The Ising ferromagnet in a field on the hyperhoneycomb lattice, from its Lee–Yang zeros

The infinite hyperhoneycomb lattice has sites A, B, C and D in each cell (r₁,r₂,r₃). The bonds are A–B, A–B(0,−1,0), A–D(0,0,−1), B–C, C–D, C–D(−1,0,0) and their translates, where a bare letter means cell 0. Relative to all spins up, each bond of unlike spins has weight u = e^(−2βJ) = 2/5, and each down spin z = e^(−2βh) = 2/3. Bound p = lim (ln Z)/N per site.

Bounds, including that on the zeros' angle, are rounded outwards (lower ones down, upper ones up). Gaps come from the printed numbers.

By Lee and Yang all zeros lie at z = e^(iθ), so p is the mean of g(x) = ½ ln(1/9 + (2/3)x) over x = 2 − 2cos θ in [0, 4], and g's derivatives alternate in sign. The cluster expansion p = Σ bₖzᵏ gives cₖ = ⟨cos kθ⟩ = −k bₖ, and then ⟨x⟩ = 2 − 2c₁, ⟨x²⟩ = 6 − 8c₁ + 2c₂, and so on.

A cell has four sites of coordination 3, six bonds, no triangles and no four-rings. Expanding the density of down spins on Weitz's tree of self-avoiding walks gives:
b₁ = u³, so c₁ = −8/125
b₂ = (3/2)u⁴ − 2u⁶, so c₂ ≈ −0.06042
b₃ = 3u⁵ − 9u⁷ + (19/3)u⁹, so c₃ ≈ −0.05290
b₄ = 7u⁶ − (135/4)u⁸ + 51u¹⁰ − (49/2)u¹², so c₄ ≈ −0.04596
b₅ = 18u⁷ − 121u⁹ + 288u¹¹ − 291u¹³ + (531/5)u¹⁵, so c₅ ≈ −0.04006
b₆ = (99/2)u⁸ − 429u¹⁰ + (2821/2)u¹² − 2220u¹⁴ + (3369/2)u¹⁶ − (1487/3)u¹⁸, so c₆ ≈ −0.03510
The next cₖ are about −0.0309, −0.0273, −0.0242, −0.0217, −0.0196, −0.0177, −0.0160, −0.0144.

For k = 0, 1, …, the moments mₖ = ⟨xᵏ⟩ begin 1, 266/125, 99862/15625, then about 21.3008, 74.5392, 268.302. The means of (4 − x)xᵏ begin 234/125, 33138/15625, then about 4.26386, 10.6640, 29.8546. These means, and the rules and series below, use the unrounded cₖ.

A Gauss, Radau or Lobatto rule replaces the spectrum by a few weighted nodes with the same moments up to order K, fixing none, one or both ends of x's range as nodes. The others are the roots of a polynomial that is orthogonal under the weight which vanishes at those ends. The rule integrates a Hermite interpolant of g, whose remainder has one sign, so rules with a node at 0 give lower bounds and the others upper bounds.
K = 1: Lobatto gives (117/250) g(0) + (133/250) g(4) ≈ −0.5142 + 0.2718, so p ≥ −0.243.
   Gauss gives g(266/125), so p ≤ 0.213.
K = 2: Radau gives (297/1019) g(0) + (722/1019) g(3.003) ≈ −0.3202 + 0.2651, so p ≥ −0.056.
   Radau gives 0.6529 g(1.133) + (539/1553) g(4) ≈ −0.0468 + 0.1773, so p ≤ 0.131.
K = 3: Lobatto gives 0.20428 g(0) + 0.53022 g(2.0105) + 0.265502 g(4) ≈ −0.22442 + 0.09877 + 0.13563, so p ≥ 0.009.
   Gauss, from the roots of 171875x² − 710500x + 413462, gives 0.4776 g(0.7007) + 0.5224 g(3.433) ≈ −0.131 + 0.229, so p ≤ 0.098.
K = 4: Radau, from the roots of x² − 5.0172x + 5.0586, gives 0.15286 g(0) + 0.4223 g(1.398) + 0.42487 g(3.620) ≈ −0.1679 + 0.0089 + 0.1967, so p ≥ 0.037.
   Radau, from the roots of x² − 3.13435x + 1.27328, gives 0.3720 g(0.4796) + 0.41795 g(2.6547) + 0.2100 g(4) ≈ −0.1566 + 0.1320 + 0.1073, so p ≤ 0.083.

Gaps are relative to the last row's midpoint, p ≈ 0.0657, and some odd K are skipped.
K | p ≥ | p ≤ | gap/p
5 | 0.050 | 0.076 | 40%
6 | 0.057 | 0.071 | 21%
7 | 0.0610 | 0.0688 | 12%
8 | 0.0629 | 0.0675 | 7.0%
10 | 0.0647 | 0.0664 | 2.6%
12 | 0.06535 | 0.06594 | 0.90%
14 | 0.06557 | 0.06579 | 0.33%
These rules and 14 exact moments took 0.8 s. Up to K = 2 the lower rules don't beat the trivial p ≥ 0. The cluster expansion begins with about 0.042667 + 0.013426 + 0.0052251 + 0.0022697 ≈ 0.06359. Over a range of z, until the bounds grow wide, K = 8 gives:
z | p ≥ | p ≤
1/10 | 0.006720 | 0.006721
1/4 | 0.018217 | 0.018219
1/2 | 0.04266 | 0.04304
2/3 | 0.0629 | 0.0675
3/4 | 0.072 | 0.085

The magnetization is M = ⟨(5/9)/(1/9 + (2/3)x)⟩. That function's derivatives have the opposite signs, so the K = 14 rules swap sides and give 0.7834 ≤ M ≤ 0.7897. The lowest node of the upper rule for p, x = 0.0785, proves that zeros come within 0.282 radians of z = 1.